Casimir bounds for Cr₇Fe₃ as a three-armed dendrimer

Sites 1, 5…10 are Cr³⁺ (s = 3/2); sites 2, 3, 4 are Fe³⁺ (s = 5/2). H = Σ J Sᵢ·Sⱼ over 9 bonds (model values, cm⁻¹):
J = 30 on 2–5, 2–6, 3–7, 3–8, 4–9, 4–10
J = 10 on 1–2, 1–3, 1–4
Bound E₀, the lowest of its 3,538,944 energies, by splitting H into solvable pieces.

Bounds are rounded outwards (lower ones down, upper ones up). Gaps, the slack and its shares come from the printed numbers.

If H is a sum of pieces, E₀ is at least the sum of their lowest eigenvalues. S(A) sums the spins on the sites A, so S(A)² = Σ s(s+1) + 2Σ Sᵢ·Sⱼ. Two such spins of sizes a and b, coupled to c (written a ⊗ b → c), have S(A)·S(B) = [c(c+1) − a(a+1) − b(b+1)]/2. Images are under the 48 symmetries generated by (9 10), (7 8), (3 4)(7 9)(8 10), (5 6) and (2 3)(5 7)(6 8).

Minimizing each bond, E₀ ≥ −3×10×(3/2)×(5/2 + 1) − 6×30×(3/2)×(5/2 + 1) = −1102.5. That would need S₁·S(2,3,4) = −3×5.25 = −15.75, below its minimum −12.75.

A star is a site with some of its neighbours. A linear program shares the couplings among stars:
  10 S₂·S(1,5,6) ≥ −10×(5/2)×(9/2 + 1) = −137.5; likewise S₃·S(1,7,8) and S₄·S(1,9,10)
  20 S₂·S(5,6) ≥ −20×(5/2)×(3 + 1) = −200; likewise S₃·S(7,8) and S₄·S(9,10)
Pairs in several pieces get their full J: 20 + 10 = 30 on 2–5 (and pairs equivalent by symmetry). So E₀ ≥ −3×137.5 − 3×200 = −1012.5.

Any state's mean energy bounds E₀ from above. A collinear state with 2, 3, 4 down satisfies every bond and gives −6×112.5 − 3×37.5 = −787.5. In a coupled state Sᵢ acts as gᵢS(A) (projection theorem), with g = 1 at first. Joining A to B adds the energy K times the product S(A)·S(B), where K = Σ J gᵢgⱼ over the bonds between them:
  Align S(1,7,8) to 9/2: g = 1/3.
  Align S(5,6) to 3: g = 1/2.
  Align S(9,10) to 3: g = 1/2.
  S₄ with S(9,10), 5/2 ⊗ 3 → 1/2: product (0.75 − 8.75 − 12)/2 = −10, K = 2×30×(1/2) = 30, energy −300; g scales by (8.75 − 10)/0.75 = −5/3 and 8/3.
  S₂ with S(5,6), 5/2 ⊗ 3 → 1/2: product (0.75 − 8.75 − 12)/2 = −10, K = 2×30×(1/2) = 30, energy −300; g scales by (8.75 − 10)/0.75 = −5/3 and 8/3.
  S(2,5,6) with S(4,9,10), 1/2 ⊗ 1/2 → 1: product (2 − 0.75 − 0.75)/2 = 0.25, K = 0, energy 0; g scales by 1/2 and 1/2.
  S(1,7,8) with S₃, 9/2 ⊗ 5/2 → 2: product (6 − 24.75 − 8.75)/2 = −13.75, K = 10×(1/3) + 2×30×(1/3) = 70/3, energy −1925/6; g scales by (24.75 − 13.75)/6 = 11/6 and −5/6.
  S(1,3,7,8) with S(2,4,5,6,9,10), 2 ⊗ 1 → 3: product (12 − 6 − 2)/2 = 2, K = 2×10×(−5/6)×(11/18) = −275/27, energy −550/27.
So E₀ ≤ −2×300 − 1925/6 − 550/27 = −50825/54, with S = 3.

method | certified E₀ | relative gap to −977.72
9 bonds | ≥ −1102.50 | 13%
+ 16 stars | ≥ −1012.50 | 3.6%
+ mixtures of S(A)², S(B)², S(A)·S(B) (0.4 s) | ≥ −1012.50 | 3.6%
SDP, ⟨O†O⟩ ≥ 0 for O linear in the spins (7 moments, <0.1 s) | ≥ −1202.93 | 23%
SDP, O quadratic (86 moments, 0.1 s) | ≥ −979.95 | 0.23%
collinear | ≤ −787.50 | 19%
coupled | ≤ −941.20 | 3.7%
matrix-product state (75 multiplets kept, S = 3, 1 s) | ≤ −977.72 | 0

Uncertified ⟨Sᵢ·Sⱼ⟩, averaged over images, in the matrix-product state (coupled state in brackets): −3.32 (−2.21) on 1–2, −4.88 (−4.86) on 2–5. The last split's slack, −977.72 + 1012.5 = 34.78, divides among its pieces by how far their means in that state (from unrounded correlations) exceed their minima:
piece | mean | minimum | share with images
10 S₂·S(1,5,6) | −130.8 | −137.5 | 58%
20 S₂·S(5,6) | −195.1 | −200 | 42%